Closed-form bounds for a C₂₀H₁₄ hydrocarbon with four hexagons in the Hubbard model

The molecule is C₂₀H₁₄, with the SMILES C=C1C=CC2=C(C=CC3=C2C2=CC=CC=C2C=C3)C1=C. Its 20 carbons, numbered in that order, have one π orbital each, and the 23 bonds are 1–2–…–18, 19–20, 2–19, 5–10, 6–19, 9–18 and 11–16. The Hamiltonian is H = −t Σ hᵢⱼ + U Σ nᵢ↑nᵢ↓, where hᵢⱼ = Σσ (c†ᵢσ cⱼσ + h.c.) hops along a bond. Here t = 1 and U = 8, so energies are in units of t.

We bracket E₀, the lowest energy of this finite lattice model with 20 π electrons, from the bond graph and its spectrum. Working figures are rounded, while bounds come from interval arithmetic.

Bounds are rounded outwards (lower ones down, upper ones up), and working figures to the nearest. Gaps and percentages come from the printed bounds.

The graph is bipartite, with the 10 atoms 1, 3, 5, 7, 9, 11, 13, 15, 17 and 19 on one sublattice and 10 on the other, so by Lieb's theorem the ground state has spin 0. Its adjacency matrix A has no zero eigenvalues, and the eigenvalues are ±x, where y = x² solves y¹⁰ − 23y⁹ + 219y⁸ − … + 25 = 0. So x = 2.5288, 2.2215, 1.8526, 1.5163, 1.4512, 1.1965, 1.1364, 0.7703, 0.6406 and 0.3254. Dropping the repulsion gives E₀ ≥ −2Σx ≥ −27.280.

At half filling the repulsion equals 4Σ(nᵢ − 1)². Give each atom all of its repulsion and half of each hop. Its d neighbours act as one orbital with hopping √d/2, so that star's lowest energy is 2 − √(4 + d). With two of degree 1, 10 of degree 2 and eight of degree 3, E₀ ≥ −2×0.2361 − 10×0.4495 − 8×0.6458 = −10.1336.

Langer and Mattis's bound splits H − 40 by spin, into two copies of Tσ + 2Σsᵢ(nᵢσ − ½), where Tσ is one spin's hopping and sᵢ = 2nᵢ,−σ − 1 = ±1 is conserved. With s the diagonal matrix of those signs, each is at least −½tr√(A² + 4 − 2(As + sA)). Changing sign on one sublattice reverses only the last term, so by concavity it can be dropped:
E₀ ≥ 40 − tr√(A² + 4) ≈ 40 − 2(3.2241 + 2.9892 + 2.7262 + 2.5098 + 2.4710 + 2.3306 + 2.3003 + 2.1432 + 2.1001 + 2.0263) = −9.6416, and the certified bound is E₀ ≥ −9.642.

Counting closed walks avoids the eigenvalues. From tr A² = 46, Jensen's inequality gives E₀ ≥ 40 − 20√(23/10 + 4) ≥ −10.200. The graph has 23 bonds, 34 two-bond paths, 50 three-bond paths, eight three-armed stars and four 6-cycles, so tr A⁴ = 2×23 + 4×34 = 182 and tr A⁶ = 2×23 + 12×34 + 6×50 + 12×8 + 12×4 = 898. The Gauss rule with these moments of y = x² has nodes at the roots of 127y² − 799y + 682, 1.0184 and 5.2729, with weights 13.9754 and 6.0246. It can only overestimate √(y + 4), whose fourth derivative is negative, so E₀ ≥ −9.654, which recovers 98% of the 0.558 that Jensen lost.

For upper bounds, let the two spins fill the negative levels of −A with opposite staggered potentials ±Δ. At Δ = 3.7, with ω = √(x² + Δ²), each eigenvalue ±x contributes −x²/ω to the hopping energy and Δ/ω to the total staggered moment.

x | eigenvalues | ω | x²/ω | Δ/ω
2.5288 | 2 | 4.4816 | 1.4269 | 0.8256
2.2215 | 2 | 4.3157 | 1.1435 | 0.8573
1.8526 | 2 | 4.1379 | 0.8294 | 0.8942
1.5163 | 2 | 3.9986 | 0.5750 | 0.9253
1.4512 | 2 | 3.9744 | 0.5299 | 0.9310
1.1965 | 2 | 3.8887 | 0.3681 | 0.9515
1.1364 | 2 | 3.8706 | 0.3336 | 0.9559
0.7703 | 2 | 3.7793 | 0.1570 | 0.9790
0.6406 | 2 | 3.7550 | 0.1093 | 0.9854
0.3254 | 2 | 3.7143 | 0.0285 | 0.9962

The hopping energy is −11.0024, and the moment per atom is m = 0.93014. Each atom's double occupancy is (1 − mᵢ²)/4, and uneven moments only lower the total, so this spin-density wave's repulsion is at most 40(1 − m²) ≈ 5.3936, and E₀ ≤ −5.608. A self-consistent unrestricted determinant reaches −5.621, with |n↑ − n↓| = 0.97 (1, 20), 0.94 (3, 4, 7, 8, 12, 13, 14, 15, 17, 18) and 0.91 (2, 5, 6, 9, 10, 11, 16, 19) on the atoms in brackets.

A product of singlets puts the six-electron ground state on the hexagons {5, 6, 7, 8, 9, 10} and {11, 12, 13, 14, 15, 16} (at most −2.0481 each) and the two-electron one on 1–2, 3–4, 17–18 and 19–20 (4 − √20 = −0.4721 each). The other seven bonds average to zero, so E₀ ≤ −5.984.

With the product of singlets, −9.642 ≤ E₀ ≤ −5.984, a gap of 61% of that state's binding energy from separate atoms. Redoing the closed-form constructions at other U, with Δ retuned (to 0, the free determinant, for U ≤ 1), gives:

U | E₀ ≥ | ≤ spin-density wave | ≤ product of singlets | gap to the best of these
0.5 | −24.940 | −24.779 | −21.612 | 0.65%
1 | −22.899 | −22.279 | −19.448 | 2.8%
2 | −19.543 | −17.282 | −15.763 | 13%
4 | −14.829 | −10.504 | −10.651 | 39%
16 | −5.440 | −2.856 | −3.105 | 75%